Free energy of a lattice gas with plaquette interactions

Each site of the infinite square lattice is empty (0) or occupied (1). Every 2×2 block has Boltzmann weight 2 with one particle or three particles; 1 with just a diagonal pair; and is otherwise forbidden. Bound κ = lim Z^(1/N), where Z sums these weights on a rectangle of N sites with free boundaries. The free energy per site is −kT ln κ.

Bounds are rounded outwards (lower ones down, upper ones up), and the gaps between them come from the printed numbers.

Let λₙ and μₙ be the growth factors of Z per row on an open strip and on a cylinder, with rows of n sites. Building Z column by column instead uses a matrix S that is symmetric, because the weights are mirror symmetric. Rayleigh's principle for S, with half of a strip as trial vector, gives κ^(n−m) ≥ λₙ/λₘ for odd m < n, and tr Sⁿ gives κⁿ ≤ μₙ for even n (Calkin–Wilf).

Each growth factor is the top eigenvalue of a transfer matrix T. Rows equivalent under spatial symmetry or exchanging 0 with 1 form one class. Entry (i, j) sums the weights of all rows of class j that can follow one of class i. Rows that are forbidden, or that nothing can follow, are left out.

Strip of 1, on 0 alone: λ₁ = 2.
Strip of 2, on 00, 01: T = [0 4; 4 1], so λ₂ = (1 + √65)/2 ≈ 4.5311.
Cylinder of 2, joined both ways round, on 00, 01: T = [0 8; 8 1], so μ₂ = (1 + √257)/2 ≈ 8.5156.
Strip of 3, on 000, 001, 010: T = [0 0 8; 0 8 2; 8 4 1] has the characteristic factor x³ − 9x² − 64x + 512, so λ₃ ≈ 10.429.
Cylinder of 3, on 001 alone: μ₃ = 8.
Strip of 4, on 0000, 0001, 0010, 0011, 0101, 0110: T = [0 0 0 0 16 0; 0 0 16 0 4 0; 0 16 4 0 2 4; 0 0 0 0 4 16; 16 8 4 4 1 0; 0 0 8 16 0 0] maps (37, 41, 47, 36, 55, 40) to (880, 972, 1114, 860, 1307, 952), so 1114/47 ≤ λ₄ ≤ 860/36. Numerically, λ₄ ≈ 23.750.
Cylinder of 4, on 0000, 0001, 0011, 0101: T = [0 0 0 32; 0 32 0 4; 0 0 32 0; 32 16 0 1] has the characteristic factor x² − 65x + 1024, so μ₄ = (65 + √129)/2 ≈ 38.179.
Strip of 5, on 00000, 00001, 00010, 00011, 00100, 00101, 00110, 01001, 01010, 01110: T = [0 0 0 0 0 0 0 0 32 0; 0 0 0 0 0 32 0 0 8 0; 0 0 32 0 0 8 0 8 4 0; 0 0 0 0 0 0 0 32 8 0; 0 0 0 0 0 0 0 16 4 32; 0 32 8 0 0 4 8 4 2 8; 0 0 0 0 0 8 32 8 0 0; 0 0 8 32 8 4 8 4 0 0; 32 16 8 16 4 4 0 0 1 4; 0 0 0 0 32 16 0 0 4 0] maps (3, 3, 4, 3, 4, 4, 3, 4, 5, 4) to (160, 168, 212, 168, 212, 226, 160, 216, 277, 212), so 212/4 ≤ λ₅ ≤ 226/4. Numerically, λ₅ ≈ 54.544.
Cylinder of 6, on 000000, 000001, 000011, 000101, 000111, 001001, 001011, 010101: T = [0 0 0 0 0 0 0 128; 0 0 0 128 0 0 0 16; 0 0 0 0 0 0 128 0; 0 128 0 48 0 16 0 4; 0 0 0 0 0 128 0 16; 0 0 0 32 128 32 0 0; 0 0 128 0 0 0 48 0; 128 96 0 24 48 0 0 1], so μ₆ ≈ 179.45.

Each eigenvalue lies between a Rayleigh quotient and the largest ratio (Tv)ᵢ/vᵢ of a positive vector (Collatz–Wielandt), and what follows uses those enclosures unrounded, or the exact values. The table skips some odd n, takes the best m, and gives the least gap so far in ln κ over the estimated entropy, Δ ≈ 0.24 per site.
n | m | κ ≥ | κ ≤ | gap/Δ | time
2 | 1 | 2.2655 | 2.9182 | 105% | <0.01 s
3 | 1 | 2.2835 | – | 102% | <0.01 s
4 | 1 | 2.2814 | 2.4858 | 35% | <0.01 s
5 | 3 | 2.2868 | – | 35% | <0.01 s
6 | 3 | 2.2857 | 2.3750 | 16% | <0.01 s
8 | 5 | 2.2880 | 2.3329 | 8.1% | <0.01 s
10 | 7 | 2.2893 | 2.3142 | 4.5% | 0.01 s
12 | 9 | 2.2900 | 2.3052 | 2.8% | 0.04 s
14 | 11 | 2.2905 | 2.3005 | 1.8% | 0.3 s
15 | 13 | 2.2909 | – | 1.7% | 0.2 s
16 | 13 | 2.2908 | 2.2978 | 1.3% | 1 s

Parity matters here: λ₃/λ₂ = 2.3017 exceeds κ and μ₃^(1/3) = 2.000 is below κ.

Altogether 2.2909 ≤ κ ≤ 2.2978, so 0.8289 ≤ ln κ ≤ 0.8320. With all weights raised to the powers 1 ∓ 0.2, μ₁₆ gives κ ≤ 2.0453 and κ ≤ 2.5910. As ln κ is convex in that power, chords to κ ≥ 2.2909 bound its slope, the mean log weight per site: 0.567 ≤ ⟨ln w⟩ ≤ 0.616. So the entropy has 0.212 ≤ ln κ − ⟨ln w⟩ ≤ 0.265.